A quantum dot of 18 unit cubes in four layers

Layer 1:
· · · ·
· · · ·
· · · ·
A · · ·

Layer 2:
B · · ·
C D E ·
F G H ·
I · J ·

Layer 3:
K · · ·
L · M ·
· · N ·
· · O ·

Layer 4:
· · · ·
· · P ·
· · Q R
· · · ·

Layers are stacked along z, with x to the right and y up the page. Bound the lowest eigenvalue λ of the continuum −∇² in the union of A to R, with ψ = 0 on its surface. How is the kinetic energy shared between the directions?

Bounds, including the ranges in percent, are rounded outwards (lower ones down, upper ones up). Gaps and those ranges come from the printed bounds.

Enlarging the dot lowers λ, so the enclosing 4×4×4 box gives λ ≥ π²(1/16 + 1/16 + 1/16) ≥ 1.850. The ball of the same volume 18, with a radius just under 1.6258, lies lower too (Faber–Krahn), so λ ≥ π²/1.6258² ≥ 3.733. Along a wall-to-wall chord of length ℓ, the kinetic energy is at least π²/ℓ² per unit probability. Summed over the axis-parallel chords through a point, 1/ℓ² is 1/9 + 1/9 + 1/9 = 1/3 in E and H; 1/16 + 1/9 + 1/4 = 61/144 in C; 1/9 + 1/4 + 1/4 = 11/18 in Q; 1/16 + 1/9 + 1 = 169/144 in F; 1/9 + 1/9 + 1 = 11/9 in M and N; 1/16 + 1/4 + 1 = 21/16 in B and I; and no less in A, D, G, J, K, L, O, P and R. So λ ≥ π²/3 ≥ 3.289.

A plane section, which costs at least its own lowest level (certified separately), can replace two of the chords. Each cube then pays for its section and for the chord normal to it.

normal | sections and their lower bounds | a cheapest cube | λ ≥
x | EHJMNOPQ 2.72; ABCFIKL 4.69; DG 12.33; R 19.73 | E: 2.72 + π²/9 | 3.81
y | CDELMP, FGHNQR 8.91; AI, BK, JO 12.33 | C: 8.91 + π²/16 | 9.52
z | BCDEFGHIJ 3.32; PQR 9.58; MNO 10.96; KL 12.33; A 19.73 | E: 3.32 + π²/9 | 4.41

The inscribed 3×2×1 box CDEFGH gives λ ≤ 49π²/36 ≤ 13.44. A better trial state mixes the normalized ground states of four boxes, each extended by zero: u₁ on CDEFGH (3×2×1, level 13.44), u₂ on EHJMNO (1×3×2, level 13.44), u₃ on EHMNPQ (1×2×3, level 13.44) and u₄ on BCKL (1×2×2, level 14.81). Where they overlap, (∫uᵢuⱼ, ∫∇uᵢ·∇uⱼ) is (0.174, 0.812) for u₁u₂; (0.128, 0.598) for u₁u₃; (0.0684, 0.0751) for u₁u₄; (0.656, 7.92) for u₂u₃. These are rounded to the safe side, and ψ = 10u₁ + 7u₂ + 5u₃ + 2u₄ has ∫ψ² ≥ 263.816 and ∫|∇ψ|² ≤ 3128.684, so λ ≤ 11.86.

Hersch's method gives each shared face its own number p, and adds p∫ψ² over that face to the energy on one side and −p∫ψ² on the other, which changes nothing in total. Each cube then separates into intervals with these Robin coefficients at their ends (∞ at walls), and λ is at least the lowest cube's level. The table gives each interval's two coefficients and its ground state, with rounded constants and coordinates measured within the cube, and adds up the exact levels, each rounded down.

cube | x ends: ground state | y | z | level ≥
A | (∞, ∞): sin(πx) | (∞, ∞): sin(πy) | (∞, −3.1): sinh(3.09z) | 9.86 + 9.86 − 9.54 = 10.18
B | (∞, ∞): sin(πx) | (−1.8, ∞): sinh(1.68(1−y)) | (∞, 0.5): sin(1.84z) | 9.86 − 2.82 + 3.37 = 10.41
C | (∞, 0.2): sin(1.69x) | (1, 1.8): cos(1.48y − 0.59) | (∞, 2.1): sin(2.31z) | 2.85 + 2.18 + 5.33 = 10.36
D | (−0.2, −1): cosh(1.25x − 0.16) | (−0.2, ∞): sin(1.43(1−y)) | (∞, ∞): sin(πz) | −1.58 + 2.05 + 9.86 = 10.33
E | (1, ∞): sin(2.03(1−x)) | (−0.3, ∞): sin(1.35(1−y)) | (∞, 1.1): sin(2.06z) | 4.11 + 1.82 + 4.24 = 10.17
F | (∞, −0.6): sin(1.05x) | (2.4, −1): sinh(0.831y + 0.36) | (∞, ∞): sin(πz) | 1.10 − 0.70 + 9.86 = 10.26
G | (0.6, −1.5): cosh(1.56x + 0.41) | (∞, 0.2): sin(1.69y) | (∞, ∞): sin(πz) | −2.44 + 2.85 + 9.86 = 10.27
H | (1.5, ∞): sin(2.17(1−x)) | (1.7, 0.3): cos(1.20y − 0.96) | (∞, 1): sin(2.03z) | 4.72 + 1.44 + 4.11 = 10.27
I | (∞, ∞): sin(πx) | (∞, −2.4): sinh(2.36y) | (3.1, ∞): sin(2.47(1−z)) | 9.86 − 5.56 + 6.09 = 10.39
J | (∞, ∞): sin(πx) | (∞, −1.7): sinh(1.55y) | (∞, 0.3): sin(1.74z) | 9.86 − 2.42 + 3.03 = 10.47
K | (∞, ∞): sin(πx) | (−1.3, ∞): sinh(0.978(1−y)) | (−0.5, ∞): sin(1.17(1−z)) | 9.86 − 0.96 + 1.35 = 10.25
L | (∞, ∞): sin(πx) | (∞, 1.3): sin(2.12y) | (−2.1, ∞): sinh(2.03(1−z)) | 9.86 + 4.49 − 4.12 = 10.23
M | (∞, ∞): sin(πx) | (−0.4, ∞): sin(1.26(1−y)) | (−1.1, 0.9): cosh(1.13(1−z) + 1.1) | 9.86 + 1.59 − 1.27 = 10.18
N | (∞, ∞): sin(πx) | (1.4, 0.4): cos(1.19y − 0.87) | (−1, 0.9): cosh(1.02(1−z) + 1.4) | 9.86 + 1.41 − 1.04 = 10.23
O | (∞, ∞): sin(πx) | (∞, −1.4): sinh(1.14y) | (−0.3, ∞): sin(1.35(1−z)) | 9.86 − 1.31 + 1.82 = 10.37
P | (∞, ∞): sin(πx) | (−0.9, ∞): sin(0.542(1−y)) | (−0.9, ∞): sin(0.542(1−z)) | 9.86 + 0.29 + 0.29 = 10.44
Q | (∞, 3.1): sin(2.47x) | (∞, 0.9): sin(1.99y) | (−0.9, ∞): sin(0.542(1−z)) | 6.09 + 3.97 + 0.29 = 10.35
R | (−3.1, ∞): sinh(3.09(1−x)) | (∞, ∞): sin(πy) | (∞, ∞): sin(πz) | −9.54 + 9.86 + 9.86 = 10.18

Hence λ ≥ 10.17, set by E, which beats the planes' 9.52. Subdividing tightens this. Each row below uses the optimal p on its grid for the lower bound, and Rayleigh–Ritz with piecewise triquadratic functions for the upper one. Graded parts grow as 1:3:5 from both ends.

parts per side | numbers p | functions | lower | upper | gap/upper | time
1 | 23 | 47 | 10.28 | 11.33 | 9.3% | 8 ms
2 equal | 308 | 711 | 10.53 | 11.16 | 5.6% | 40 ms
4 equal | 2960 | 7343 | 10.78 | 11.08 | 2.7% | 0.4 s
4 graded | 2960 | 7343 | 10.86 | 11.07 | 1.9% | 0.5 s
6 graded | 10548 | 26807 | 10.94 | 11.05 | 1.0% | 3.7 s

Let T be the ground state's kinetic energy along one axis. Multiplying that term by t is the same as dividing lengths along the axis by √t, and the new level is at most 11.05 + (t − 1)T.

axis | t | lower | upper | hence
x | 0.64 | 8.40 | 8.52 | T ≤ 7.37
x | 1.44 | 12.42 | 12.64 | T ≥ 3.11
y | 0.64 | 10.24 | 10.45 | T ≤ 2.25
y | 1.44 | 11.54 | 11.75 | T ≥ 1.11
z | 0.64 | 8.83 | 8.99 | T ≤ 6.17
z | 1.44 | 12.06 | 12.25 | T ≥ 2.29

With 10.94 ≤ λ ≤ 11.05, T is 28% to 68% of λ along x (the best trial state has 49.8%), 10% to 21% of λ along y (the best trial state has 14.8%) and 20% to 57% of λ along z (the best trial state has 35.4%).